The hyperfine ground state of a colour centre with 11 nuclei

A spin 1, S₁, has H = Σ A S₁·I (model values, MHz) with 1 × ²⁹Si (I = 1/2, A = 50), 2 × ¹³C (I = 1/2, A = 15), 2 × ¹³C (I = 1/2, A = 4), 1 × ¹³C (I = 1/2, A = −1), 2 × ¹³C (I = 1/2, A = −2), 1 × ¹³C (I = 1/2, A = −6) and 2 × ¹³C (I = 1/2, A = −24). Bound the lowest energy E₀.

Bounds are rounded outwards (lower ones down, upper ones up), term by term in the sums for δ. Errors come from the printed bounds.

E₀ is at least the sum of the minima of H's parts, and for spins a ≤ b a dot product lies between −a(b+1) and ab. Nucleus by nucleus, E₀ ≥ −50×(1/2)×(1 + 1) − 2×15×(1/2)×(1 + 1) − 2×4×(1/2)×(1 + 1) − 1×1×(1/2) − 2×2×1×(1/2) − 6×1×(1/2) − 2×24×1×(1/2) = −117.5.

Call the groups' total spins S₂ to S₈. A star of bonds has no sign problem, so by Perron–Frobenius the ground state has each at its largest size, K = 1/2 for S₂, 2×1/2 = 1 for S₃, 2×1/2 = 1 for S₄, 1/2 for S₅, 2×1/2 = 1 for S₆, 1/2 for S₇ and 2×1/2 = 1 for S₈. Lieb–Mattis gives its total spin, S = |1/2 + 1 + 1 − 1/2 − 1 − 1/2 − 1 − 1| = 3/2. The collinear state gives E₀ ≤ −1×(50×1/2 + 15×1 + 4×1 + 1×1/2 + 2×1 + 6×1/2 + 24×1) = −73.5, and group by group E₀ ≥ −50×(1/2)×(1 + 1) − 15×1×(1 + 1) − 4×1×(1 + 1) − 1×1×(1/2) − 2×1×1 − 6×1×(1/2) − 24×1×1 = −117.5.

Slice the couplings into nested layers, each with one coupling to a sum of spins S(…):
  35 S₁·S₂ ≥ −35×(1/2)×(1 + 1) = −35
  11 S₁·S(2,3) ≥ −11×1×(3/2 + 1) = −27.5
  4 S₁·S(2,3,4) ≥ −4×1×(5/2 + 1) = −14
  −S₁·S₅ ≥ −1×1×(1/2) = −0.5
  −2 S₁·S₆ ≥ −2×1×1 = −2
  −6 S₁·S₇ ≥ −6×1×(1/2) = −3
  −24 S₁·S₈ ≥ −24×1×1 = −24
So E₀ ≥ −106.

The negative couplings give at least −29.5, and the positive ones can be treated another way. Split S₁ into 2 spins 1/2, and minimize each alone. For spin 1/2 and A > 0 the ground state has every group up and the central spin down, mixed with single flip-flops. Its energy is −ΣAK/2 − δ, where the secular equation reads δ = Σ A²K/(2ΣAK + 2δ − A). Here 2ΣAK = 88 and A²K = 50²×1/2 = 1250, 15²×1 = 225, 4²×1 = 16. The right side falls with δ, so upper and lower bounds alternate, starting from half the largest A:
  δ ≤ 25 gives δ ≥ 1250/88 + 225/123 + 16/134 ≥ 14.2 + 1.82 + 0.11 = 16.13
  δ ≥ 16.13 gives δ ≤ 1250/70.26 + 225/105.26 + 16/116.26 ≤ 17.8 + 2.14 + 0.14 = 20.08
  δ ≤ 20.08 gives δ ≥ 1250/78.16 + 225/113.16 + 16/124.16 ≥ 15.992 + 1.988 + 0.128 = 18.108
  δ ≥ 18.108 gives δ ≤ 1250/74.216 + 225/109.216 + 16/120.216 ≤ 16.843 + 2.061 + 0.134 = 19.038
So E₀ ≥ −29.5 − 2×(88/4 + 19.038) = −111.576. That does not improve on the layers.

From above, couple spins of sizes a and b to c (a ⊗ b → c), step by step. In a coupled state Sᵢ acts as gᵢS(X) (projection theorem), with g = 1 at first. Joining X to Y adds the energy G times the product S(X)·S(Y), where G = Σ A gᵢgⱼ over the bonds between them:
  Align S(1,8) to 2: g = 1/2, inner bonds −24×1 = −24.
  S(1,8) with S₂, 2 ⊗ 1/2 → 3/2: product (3.75 − 6 − 0.75)/2 = −1.5, G = 50×(1/2) = 25, energy −37.5; g scales by (6 − 1.5)/3.75 = 6/5 and −1/5.
  S(1,2,8) with S₇, 3/2 ⊗ 1/2 → 2: product (6 − 3.75 − 0.75)/2 = 0.75, G = −6×(3/5) = −3.6, energy −2.7; g scales by (3.75 + 0.75)/6 = 3/4 and 1/4.
  S(1,2,7,8) with S₃, 2 ⊗ 1 → 1: product (2 − 6 − 2)/2 = −3, G = 15×(9/20) = 6.75, energy −20.25; g scales by (6 − 3)/2 = 3/2 and −1/2.
  S(1,2,3,7,8) with S₆, 1 ⊗ 1 → 2: product (6 − 2 − 2)/2 = 1, G = −2×(27/40) = −1.35, energy −1.35; g scales by 1/2 and 1/2.
  S(1,2,3,6,7,8) with S₄, 2 ⊗ 1 → 1: product (2 − 6 − 2)/2 = −3, G = 4×(27/80) = 1.35, energy −4.05; g scales by (6 − 3)/2 = 3/2 and −1/2.
  S(1,2,3,4,6,7,8) with S₅, 1 ⊗ 1/2 → 3/2: product (3.75 − 2 − 0.75)/2 = 0.5, G = −1×(81/160) = −81/160, energy −81/320.
So E₀ ≤ −24 − 37.5 − 2.7 − 20.25 − 1.35 − 4.05 − 81/320 < −90.103, with S = 3/2.

Diagonalizing 291 states certifies −96.056 ≤ E₀ ≤ −96.055 MHz. Measured from the upper end, and relative to the 22.555 that it gains below the collinear state, the errors are 95.1% for nuclei, 95.1% for groups, 44% for layers, 69% for δ and 26% for the coupled state. At total Sᶻ = 3/2, ⟨Sᶻ⟩ ≈ 0.388 for S₁, −0.161 for S₂, −0.425 for S₃, −0.522 for S₄, 0.480 for S₅, 0.888 for S₆, 0.336 for S₇ and 0.516 for S₈.